Rydberg blockade on a 29-site patch of the maple-leaf lattice, at detuning Δ = 6

29 atoms sit on a triangular grid of spacing 1 (dots are empty):
   .   .   .   .   1   .
 .   .   2   .   3   4
   .   5   6   7   8   9
10  11  12  13  14   .
  15  16   .  17  18  19
 .  20  21  22  23  24
   .  25  26  27   .   .
 .   .   .  28  29   .
A radius of 1.9 blockades 103 pairs. No such pair may be doubly excited. In units of half the Rabi frequency, H = −Σ σˣᵢ − Δk on the allowed configurations, where k counts excited atoms and Δ = 6. Bound the lowest energy E₀.

Bounds, including those on Hψ/ψ, ⟨k⟩ and the cliques' levels, are rounded outwards (lower ones down, upper ones up). Widths come from the printed bounds.

Keeping the blockade only inside the cliques {1}, {2,5,6,12}, {3,4,8,9}, {7,13,14,17}, {10,11,15}, {16,21,22,25}, {18,19,23,24}, {20}, {26,27,28,29} enlarges the space, which can only lower the energy. Each clique is then a superatom whose drive grows as √size, with lowest level −(6 + √(36 + 4×4))/2 > −6.606, −(6 + √(36 + 4×3))/2 > −6.465 and −(6 + √(36 + 4×1))/2 > −6.163, so E₀ ≥ −6×6.606 − 6.465 − 2×6.163 = −58.427.

Off-diagonal elements are ≤ 0, so E₀ ≥ min Hψ/ψ for any ψ > 0 (Barta). The N(k) configurations with k excitations leave at most F(k) atoms free to be excited. Take ψ = 1.7ᵏ. Then Hψ/ψ (last column) is lowest for an excited set that leaves the most free:
k | N | such a set | its free atoms | F | −k/1.7 − 6k − 1.7F ≥
0 | 1 | {} | {1…29} | 29 | −49.3
1 | 29 | {1} | {2,5,6,7,9…29} | 25 | −49.09
2 | 303 | {1,9} | {2,5,6,7,10,11,12,13,15,16,17,18,20…29} | 22 | −50.58
3 | 1450 | {1,2,9} | {10,11,13,15,16,17,18,20…29} | 17 | −48.67
4 | 3369 | {1,9,24,29} | {2,5,6,7,10,11,12,13,15,16,20,21,22,25} | 14 | −50.16
5 | 3786 | {10,20,22,24,29} | {1,2,3,4,6,7,8,9,12,14} | 10 | −49.95
6 | 1959 | {1,2,9,10,13,24} | {20,21,25,26,28,29} | 6 | −49.73
7 | 420 | {1,9,10,20,22,24,29} | {2,6,7,12} | 4 | −52.92
8 | 25 | {1,2,9,10,13,20,23,28} | {} | 0 | −52.71
So this ψ gives E₀ ≥ −52.92. From above, ψ = 11.9ᵏ weights the rows by N×141.61ᵏ, mostly k = 7 (10.6%) and k = 8 (89.1%). The unrounded weights give ⟨k⟩ ≥ 7.887, so E₀ ≤ −(6 + 2/11.9)⟨k⟩ ≤ −48.64.

Now let ψ be any function of k. Barta gives E₀ ≥ −52.41 if every ratio r(k) = ψ(k+1)/ψ(k) has F(k)r(k) ≤ 52.41 − 6k − k/r(k−1). Rounding each down:
  r(0) = 52.41/29 → 1.807
  r(1) = (52.41 − 6 − 1/1.807)/25 → 1.834
  r(2) = (52.41 − 12 − 2/1.834)/22 → 1.787
  r(3) = (52.41 − 18 − 3/1.787)/17 → 1.925
  r(4) = (52.41 − 24 − 4/1.925)/14 → 1.88
  r(5) = (52.41 − 30 − 5/1.88)/10 → 1.975
  r(6) = (52.41 − 36 − 6/1.975)/6 → 2.228
  r(7) = (52.41 − 42 − 7/2.228)/4 → 1.817
and finally 52.41 − 48 − 8/1.817 ≈ 0.0071 ≥ 0. This is a tridiagonal eigenproblem with squared off-diagonals (k+1)F(k) = 29, 50, 66, 68, 70, 60, 42, 32. Rayleigh's upper bound replaces F(k) by its mean (k+1)N(k+1)/N(k), giving 29, 2²×303/29 ≈ 41.8, 3²×1450/303 ≈ 43.1, 4²×3369/1450 ≈ 37.2, 5²×3786/3369 ≈ 28.1, 6²×1959/3786 ≈ 18.6, 7²×420/1959 ≈ 10.5, 8²×25/420 ≈ 3.81.

Barta's and Rayleigh's bounds, each optimized separately, with parameters counted after symmetry and widths relative to the 1.84 that driving provably gains below −48:
  ψ(k), from the two tridiagonal eigenvalues (8 parameters): [−52.4056, −48.6618], 203%
  a factor per excited atom (29 parameters, 0.4 s): [−51.6209, −49.7381], 102%
  × a function of k (36 parameters, 0.4 s): [−51.1116, −49.7384], 75%
  × a factor per free atom (64 parameters, 2 s): [−50.0198, −49.8221], 11%
  eigenvector (all 11,342 configurations): [−49.8401, −49.8400]

Eigenvectors also give E₀ ≥ −47.9139 at Δ = 5.75 and −51.7717 at 6.25. By concavity in Δ, the ground state's ⟨k⟩ lies between 4(49.84 − 47.9139) = 7.7044 and 4(51.7717 − 49.84) = 7.7268. So a measurement finds one of the 25 maximum independent sets with probability ≥ ⟨k⟩ − 7 ≥ 0.7044 (numerically 0.75).